An electron in a hexagonal nanocrystal with 14 facets

In nm, the crystal is cut out by z ≥ −2, x ≤ 3, z ≤ 2 and 2x + z ≤ 5, with their images under rotations by 60° about z. Bound the lowest eigenvalue λ of the continuum −∇² with hard walls, and the confinement energy 38.1λ/m meV for an effective mass of m = 0.04 electron masses.

Bounds are rounded outwards (lower ones down, upper ones up). Gaps, percentages and energies in meV come from the printed bounds.

facet | copies | corners | area | distance from (0, 0, 0) | copies×area/distance
z = −2 | 1 | (−3, −√3, −2), (0, −2√3, −2), (3, −√3, −2), (3, √3, −2), (0, 2√3, −2), (−3, √3, −2) | 18√3 | 2 | 9√3
x = 3 | 6 | (3, −√3, −2), (3, √3, −2), (3, √3, −1), (3, −√3, −1) | 2√3 | 3 | 4√3
z = 2 | 1 | (−3/2, −√3/2, 2), (0, −√3, 2), (3/2, −√3/2, 2), (3/2, √3/2, 2), (0, √3, 2), (−3/2, √3/2, 2) | 9√3/2 | 2 | 9√3/4
2x + z = 5 | 6 | (3, −√3, −1), (3, √3, −1), (3/2, √3/2, 2), (3/2, −√3/2, 2) | 9√15/4 | √5 | 27√3/2

The volume is 12√3 + 12√3 + 3√3 + 45√3/2 = 99√3/2, and a ball of that volume has a lower level (Faber–Krahn), so λ ≥ 1.319. A trial state that is constant on scaled copies of the surface gives λ ≤ π²Σ(area/distance)/(3×volume) ≈ π²×49.796/(3×85.737), at most 1.911.

The section at height z has the area S = 18√3 for −2 ≤ z ≤ −1 and 25√3/2 − 5√3 z + √3 z²/2 for −1 ≤ z ≤ 2. By Faber–Krahn in the plane it costs at least V = (2.4048255…)²π/S, so the lowest level of −f″ + Vf is a lower bound. With each slab's least V, integrate −f″ + Vf = 1.44f downwards from f(2) = 0:

down to z | largest S | V ≥ | −f′/f
1.75 | 9.147 | 1.98 | 4.04
1.5 | 10.61 | 1.71 | 2.05
1.25 | 12.18 | 1.49 | 1.36
1 | 13.86 | 1.31 | 0.992
0.75 | 15.64 | 1.16 | 0.738
0.5 | 17.54 | 1.03 | 0.535
0.25 | 19.54 | 0.929 | 0.357
0 | 21.65 | 0.839 | 0.188
−0.25 | 23.87 | 0.761 | 0.015
−0.5 | 26.20 | 0.693 | −0.174
−0.75 | 28.63 | 0.634 | −0.396
−1 | 31.18 | 0.582 | −0.684
−1.25 | 31.18 | 0.582 | −1.09
−1.5 | 31.18 | 0.582 | −1.81
−1.75 | 31.18 | 0.582 | −3.78
−2 | 31.18 | 0.582 | −105

With no node, λ ≥ 1.44. Among states even under x → −x and y → −y, Liu's Crouzeix–Raviart bound (11338 faces) puts the first two levels above 1.43 and 2.89. Given the second, Lehmann–Goerisch turns each Ritz upper bound into a lower one, here with polynomials on 80 tetrahedra:

degree | functions | lower | upper | gap/upper | time
2 | 95 | 1.50 | 1.62 | 7.4% | 20 ms
3 | 332 | 1.5624 | 1.5644 | 0.13% | 40 ms
4 | 802 | 1.56332 | 1.56371 | 0.025% | 90 ms
6 | 2761 | 1.563528 | 1.563576 | 0.0031% | 0.6 s

With 1.563528 ≤ λ ≤ 1.563576, the energy is 1489.26 to 1489.31 meV, of which Faber–Krahn proves 84% and the slices 92%. The lowest level that is odd under x → −x lies in [2.8657, 2.8676], by the same method, so it is 1240.2 to 1242.2 meV higher.